An expectation value from energy bounds for a well with an algebraic tail in three dimensions

(a) A particle in three dimensions has H = −∇² + V with V = −8/(1 + r²)² − 1/(1 + r²)³ (ħ²/2m = 1). E₀ is its lowest energy. Enclose ⟨1/(r² + 1)⟩₀, the average in the eigenstate of energy E₀.
(b) As in (a), with V = −8/(1 + r²)² − 2/(1 + r²)³.

Bounds are rounded outwards (lower ones down, upper ones up). Gaps and percentages come from the rounded numbers as printed.

(a) The ground state has no node, so work among radial states. Here ∇²ψ = ψ″ + 2ψ′/r, with weight r². Put y = 1/(1 + r²) ∈ (0, 1], so that y′ = −2ry², r² = 1/y − 1 and V = −8y² − y³.

If H + λO ≥ e, then E₀ + λ⟨O⟩₀ ≥ e. With an upper bound on E₀, each sign of λ bounds ⟨O⟩₀ from one side. Here O = y. Take ψ = (1 − 3y/8)φ with φ = y^(7/4), so that ψ′/φ = r(33y²/16 − 7y/2). Averaging over the normalized φ², ⟨yⁿ⁺¹⟩/⟨yⁿ⟩ = 2(n + 2)/(2n + 7), so ⟨y⟩ = 4/7, ⟨y²⟩ = 8/21, ⟨y³⟩ = 64/231, ⟨y⁴⟩ = 640/3003 and ⟨y⁵⟩ = 512/3003. Then
  norm = ⟨1 − 3y/4 + 9y²/64⟩ = 1 − 3/7 + 3/56 = 5/8
  kinetic = ⟨49y/4 − 427y²/16 + 4785y³/256 − 1089y⁴/256⟩ = 7 − 61/6 + 145/28 − 165/182 = 1207/1092
  potential = ⟨−8y² + 5y³ − 3y⁴/8 − 9y⁵/64⟩ = −64/21 + 320/231 − 80/1001 − 24/1001 = −136/77
and E₀ ≤ (1207/1092 − 136/77)/(5/8) < −1.057. That decimal is used below.

For real W(r), integrating ‖ψ′ + Wψ‖² by parts gives H = A†A + U, with A = d/dr + W and U = V + div W − W², where div W = W′ + 2W/r. As A†A ≥ 0, H ≥ inf U, and a number lies under U if the difference can be written with no negative term.

With λ = 2, V becomes 2y − 8y² − y³. For W = 229ry/100,
  div W = 229y/100 + 229y²/50 and W² = 52441y/10000 − 52441y²/10000
  U = −9541y/10000 + 18241y²/10000 − y³
  U + 4/25 = 4/25 − 9541y/10000 + 18241y²/10000 − y³ = (y − 3/8)²(10741/10000 − y) + (5731/640000 − 79y/10000) ≥ 0
so H + 2O ≥ −4/25 = −0.16. Hence ⟨O⟩₀ ≥ (−4/25 + 1.057)/2 = 897/2000 > 0.448.

With λ = −2, V becomes −2y − 8y² − y³. For W = r(18y/5 − 7y²/10),
  div W = 18y/5 + 79y²/10 − 14y³/5 and W² = 324y/25 − 18y² + 553y³/100 − 49y⁴/100
  U = −284y/25 + 179y²/10 − 933y³/100 + 49y⁴/100
  U + 59/25 = (y − 1/2)²[(1 − y)(167/20 − 49y/100) + 3/620] + (289/496)(y − 58/85)² ≥ 0
so H − 2O ≥ −59/25 = −2.36. Hence ⟨O⟩₀ ≤ (−59/25 + 1.057)/(−2) = 1303/2000 < 0.652.

So 0.448 ≤ ⟨1/(r² + 1)⟩₀ ≤ 0.652, a gap of 90% of the observable's standard deviation (0.227). Numerically (uncertified) ⟨1/(r² + 1)⟩₀ ≈ 0.5266. On the same scale the lower bound misses it by 35%, and the upper by 55%.

(b) Put y = 1/(1 + r²) ∈ (0, 1], so that y′ = −2ry², r² = 1/y − 1 and V = −8y² − 2y³.

Take ψ = (1 − y/2)φ with φ = y², so that ψ′/φ = r(3y² − 4y). Averaging over the normalized φ², ⟨yⁿ⁺¹⟩/⟨yⁿ⟩ = (2n + 5)/(2(n + 4)), so ⟨y⟩ = 5/8, ⟨y²⟩ = 7/16, ⟨y³⟩ = 21/64, ⟨y⁴⟩ = 33/128 and ⟨y⁵⟩ = 429/2048. Then
  norm = ⟨1 − y + y²/4⟩ = 1 − 5/8 + 7/64 = 31/64
  kinetic = ⟨16y − 40y² + 33y³ − 9y⁴⟩ = 10 − 35/2 + 693/64 − 297/128 = 129/128
  potential = ⟨−8y² + 6y³ − y⁵/2⟩ = −7/2 + 63/32 − 429/4096 = −6701/4096
and E₀ ≤ (129/128 − 6701/4096)/(31/64) = −83/64 < −1.296.

With λ = 2, V becomes 2y − 8y² − 2y³. For W = 77ry/30,
  div W = 77y/30 + 77y²/15 and W² = 5929y/900 − 5929y²/900
  U = −1819y/900 + 3349y²/900 − 2y³
  U + 859/2500 = 859/2500 − 1819y/900 + 3349y²/900 − 2y³ = (y − 2/5)²(1909/900 − 2y) + (19/4500)(1 − y) ≥ 0
so H + 2O ≥ −859/2500 > −0.344. Hence ⟨O⟩₀ ≥ (−859/2500 + 1.296875)/2 = 38131/80000 > 0.476.

With λ = −2, V becomes −2y − 8y² − 2y³. For W = r(14y/3 − 3y² + 19y³/12),
  div W = 14y/3 + 37y²/3 − 67y³/4 + 19y⁴/2 and W² = 196y/9 − 448y²/9 + 466y³/9 − 599y⁴/18 + 1729y⁵/144 − 361y⁶/144
  U = −172y/9 + 487y²/9 − 2539y³/36 + 385y⁴/9 − 1729y⁵/144 + 361y⁶/144
  U + 101/40 = (y − 4/5)²[(y − 2/5)²[(361/144)(y − 227/190)² + 219359/12240] + (137641/81600)(y − 1014/1855)²] + 21/25000 + 8y/9375 ≥ 0
so H − 2O ≥ −101/40 = −2.525. Hence ⟨O⟩₀ ≤ (−101/40 + 1.296875)/(−2) = 393/640 < 0.615.

So 0.476 ≤ ⟨1/(r² + 1)⟩₀ ≤ 0.615, a gap of 63% of the observable's standard deviation (0.222). Numerically (uncertified) ⟨1/(r² + 1)⟩₀ ≈ 0.5541. On the same scale the lower bound misses it by 35%, and the upper by 27%.